The order of the low levels of LiH₂³⁺ (isosceles triangle with apex angle 30°, R = 1.25 bohr)

Two electrons move in the continuum around fixed nuclei: H(1) and H(2) are each a distance R from Li, at an angle of 30°, where R = 1.25. In atomic units Ĥ = h₁ + h₂ + 1/r₁₂, with h = −∇²/2 − 1/r_H(1) − 3/r_Li − 1/r_H(2). Energies omit the nuclear repulsion, 1/0.647 + 2·3/1.25 ≈ 6.35. The point group is C2v, with H(1) at (0, 0.32, −0.72), Li at (0, 0, 0.48) and H(2) at (0, −0.32, −0.72). Levels are numbered 1¹A₁, 2¹A₁, … in each sector. How much of their order can be proved?

Bounds are rounded outwards (lower ones down, upper ones up). Gaps come from the printed numbers.

The states of h below −0.59 are counted by the eigenvalues above 1 of its Birman–Schwinger kernel. Expanding that in 1950 Sturmians, with a bound on the rest, shows that eigenvalue number 31 is at most 0.958, so there are only 30: 13×a₁ + 7×b₂ + 7×b₁ + 3×a₂. Gaussian orbitals |i⟩ approximate those, and 4×a₁ + 2×b₂ + 2×b₁ + a₂ more allow for correlation. Bounds on their residuals prove h ≥ Σ eᵢ|i⟩⟨i| − 0.59(1 − P), where P projects on all 39. These are the main ones used below, with their radius about the centre of charge, their mean inverse distance from each kind of centre (which shows where they sit) and their e:

orbital | √⟨r²⟩ | ⟨1/r_H(1)⟩ | ⟨1/r_Li⟩ | e
1a₁ | 0.713 | 0.87 | 2.93 | −6.158
2a₁ | 1.09 | 1.57 | 1.05 | −3.610
1b₂ | 1.40 | 0.83 | 0.87 | −2.491
1b₁ | 1.44 | 0.73 | 0.88 | −2.402
3a₁ | 2.0 | 0.51 | 0.84 | −2.046
4a₁ | 2.1 | 0.70 | 0.67 | −1.560
2b₂ | 2.1 | 0.63 | 0.60 | −1.470
5a₁ | 2.6 | 0.58 | 0.51 | −1.452
2b₁ | 2.2 | 0.56 | 0.56 | −1.410

Without repulsion a configuration has its bare energy, the sum of its e. A state with an electron outside P is only known to lie above −6.158 − 0.59 = −6.748, a ceiling on every bound from these orbitals. Bazley's projection restores part of the repulsion: by Cauchy–Schwarz, 1/r₁₂ is at least the operator that is (Q r₁₂ Q)⁻¹ on a set Q of configurations and 0 elsewhere, so that replacement lowers every level. Here Q holds all 1521 products, and the true Ĥ in the same space gives upper bounds (43 s). Each gap is relative to the level's distance below the one-electron ion at −6.156.

level | leading configuration (uncertified) | its bare energy | lower | upper | gap
1¹A₁ | (1a₁)² 95% | −6.158 − 6.158 = −12.316 | −10.774 | −10.643 | 2.9%
1³A₁ | 1a₁ 2a₁ 99% | −6.158 − 3.610 = −9.768 | −9.007 | −8.991 | 0.56%
2¹A₁ | 1a₁ 2a₁ 94% | −6.158 − 3.610 = −9.768 | −8.799 | −8.725 | 2.9%
1³B₂ | 1a₁ 1b₂ 97% | −6.158 − 2.491 = −8.649 | −7.924 | −7.908 | 0.91%
1¹B₂ | 1a₁ 1b₂ 93% | −6.158 − 2.491 = −8.649 | −7.849 | −7.817 | 1.9%
1³B₁ | 1a₁ 1b₁ 96% | −6.158 − 2.402 = −8.560 | −7.838 | −7.823 | 0.90%
1¹B₁ | 1a₁ 1b₁ 92% | −6.158 − 2.402 = −8.560 | −7.766 | −7.735 | 2.0%
2³A₁ | 1a₁ 3a₁ 95% | −6.158 − 2.046 = −8.204 | −7.596 | −7.582 | 0.98%
3¹A₁ | 1a₁ 3a₁ 88% | −6.158 − 2.046 = −8.204 | −7.532 | −7.497 | 2.6%
3³A₁ | 1a₁ 4a₁ 56% | −6.158 − 1.560 = −7.718 | −7.234 | −7.215 | 1.8%
4¹A₁ | 1a₁ 5a₁ 43% | −6.158 − 1.452 = −7.610 | −7.196 | −7.153 | 4.3%
4³A₁ | 1a₁ 5a₁ 56% | −6.158 − 1.452 = −7.610 | −7.134 | −7.113 | 2.2%
5¹A₁ | 1a₁ 5a₁ 44% | −6.158 − 1.452 = −7.610 | −7.125 | −7.099 | 2.8%
2³B₂ | 1a₁ 2b₂ 91% | −6.158 − 1.470 = −7.628 | −7.117 | −7.093 | 2.6%
2¹B₂ | 1a₁ 2b₂ 87% | −6.158 − 1.470 = −7.628 | −7.106 | −7.078 | 3.0%
2³B₁ | 1a₁ 2b₁ 91% | −6.158 − 1.410 = −7.568 | −7.084 | −7.065 | 2.1%
2¹B₁ | 1a₁ 2b₁ 87% | −6.158 − 1.410 = −7.568 | −7.074 | −7.051 | 2.6%

The same calculation puts every other level at −7.005 or above, so exactly 9·1 + 8·3 = 33 states lie lower, counting each level's spin and spatial degeneracy. The proved order is 1¹A₁ < 1³A₁ < 2¹A₁ < 1³B₂ < {1¹B₂, 1³B₁} < 1¹B₁ < 2³A₁ < 3¹A₁ < 3³A₁ < 4¹A₁ < {4³A₁, 5¹A₁, 2³B₂, 2¹B₂, 2³B₁, 2¹B₁}, with chains of overlapping enclosures in braces. Within braces, 4³A₁ lies below 2¹B₂ and 2³B₁; 5¹A₁ and 2³B₂ lie below 2³B₁ and 2¹B₁; 2¹B₂ lies below 2¹B₁.

Separate Temple–Lehmann bounds with correlated Gaussians narrow 1¹A₁ to [−10.65298626, −10.65297699], 1³A₁ to [−8.9929464, −8.9929227] and 1³B₂ to [−7.911165, −7.910923].

Where one configuration makes up at least half of both a triplet and a singlet of the same symmetry, the best of these enclosures test Hund's rule. The means are those of the pure configuration in each spin:

configuration | levels | ⟨r₁₂⟩ | ⟨1/r₁₂⟩ | singlet − triplet | lower level
1a₁ 2a₁ | 1³A₁, 2¹A₁ | 1.44, 1.26 | 0.794, 1.08 | [0.1939227, 0.2679464] | triplet
1a₁ 1b₂ | 1³B₂, 1¹B₂ | 1.51, 1.39 | 0.779, 0.927 | [0.061923, 0.094165] | triplet
1a₁ 1b₁ | 1³B₁, 1¹B₁ | 1.52, 1.40 | 0.779, 0.927 | [0.057, 0.103] | triplet
1a₁ 3a₁ | 2³A₁, 3¹A₁ | 1.79, 1.75 | 0.660, 0.800 | [0.050, 0.099] | triplet
1a₁ 2b₂ | 2³B₂, 2¹B₂ | 2.09, 2.08 | 0.573, 0.606 | [−0.013, 0.039] | undecided
1a₁ 2b₁ | 2³B₁, 2¹B₁ | 2.23, 2.21 | 0.538, 0.566 | [−0.009, 0.033] | undecided